An entropy bound for a polygonal well

(a) A particle in the plane has H = −∇² + N (ħ²/2m = 1), where N = max[−3x − y, 2x, 2y − 3x]. Enclose its lowest energy E₀.
(b) As in (a), with N = max[−3x − y, 3x, 2y − 3x].
(c) As in (a), with N = max[−3x − y, 4x, 2y − 3x].

Bounds are rounded outwards (lower ones down, upper ones up). Percentage gaps come from the rounded numbers as printed.

(a) Cut the polygon N ≤ 1 into triangles from the origin. The polygon's sides are
  −3x − y = 1 from (−1/3, 0) to (1/2, −5/2): area 5/12, |∇N|² = 10
  2x = 1 from (1/2, −5/2) to (1/2, 5/4): area 15/16, |∇N|² = 4
  2y − 3x = 1 from (1/2, 5/4) to (−1/3, 0): area 5/24, |∇N|² = 13
So its area is A = 5/12 + 15/16 + 5/24 = 25/16, and |∇N|² has the mean μ = (25/6 + 15/4 + 65/24)/(25/16) = 34/5.

The logarithmic Sobolev inequality and Gibbs's principle give βE₀ ≥ 2 + ln(πβ/Z) for every β > 0, where Z = ∫exp(−βN) = 2A/β². The best β makes the right side 3. The logarithmic Sobolev bound is E₀ ≥ 3(π/(2eA))^(1/3) = 3(8π/(25e))^(1/3) > 2.15.

The state exp(−aN²/2) has the energy μa + √(π/(4a)). The best width of the trial state gives E₀ ≤ 3(πμ/16)^(1/3) = 3(17π/40)^(1/3) < 3.31.

So 2.15 ≤ E₀ ≤ 3.31, a gap of 35% of the upper bound. A grid gives about 2.53 (uncertified).

(b) The polygon's sides are
  −3x − y = 1 from (−1/3, 0) to (1/3, −2): area 1/3, |∇N|² = 10
  3x = 1 from (1/3, −2) to (1/3, 1): area 1/2, |∇N|² = 9
  2y − 3x = 1 from (1/3, 1) to (−1/3, 0): area 1/6, |∇N|² = 13
So its area is A = 1/3 + 1/2 + 1/6 = 1, and |∇N|² has the mean μ = (10/3 + 9/2 + 13/6) = 10.

The logarithmic Sobolev bound is E₀ ≥ 3(π/(2eA))^(1/3) = 3(π/(2e))^(1/3) > 2.49.

The best width of the trial state gives E₀ ≤ 3(πμ/16)^(1/3) = 3(5π/8)^(1/3) < 3.76.

So 2.49 ≤ E₀ ≤ 3.76, a gap of 34% of the upper bound. A grid gives about 2.92 (uncertified).

(c) The polygon's sides are
  −3x − y = 1 from (−1/3, 0) to (1/4, −7/4): area 7/24, |∇N|² = 10
  4x = 1 from (1/4, −7/4) to (1/4, 7/8): area 21/64, |∇N|² = 16
  2y − 3x = 1 from (1/4, 7/8) to (−1/3, 0): area 7/48, |∇N|² = 13
So its area is A = 7/24 + 21/64 + 7/48 = 49/64, and |∇N|² has the mean μ = (35/12 + 21/4 + 91/48)/(49/64) = 92/7.

The logarithmic Sobolev bound is E₀ ≥ 3(π/(2eA))^(1/3) = 3(32π/(49e))^(1/3) > 2.73.

The best width of the trial state gives E₀ ≤ 3(πμ/16)^(1/3) = 3(23π/28)^(1/3) < 4.12.

So 2.73 ≤ E₀ ≤ 4.12, a gap of 34% of the upper bound. A grid gives about 3.20 (uncertified).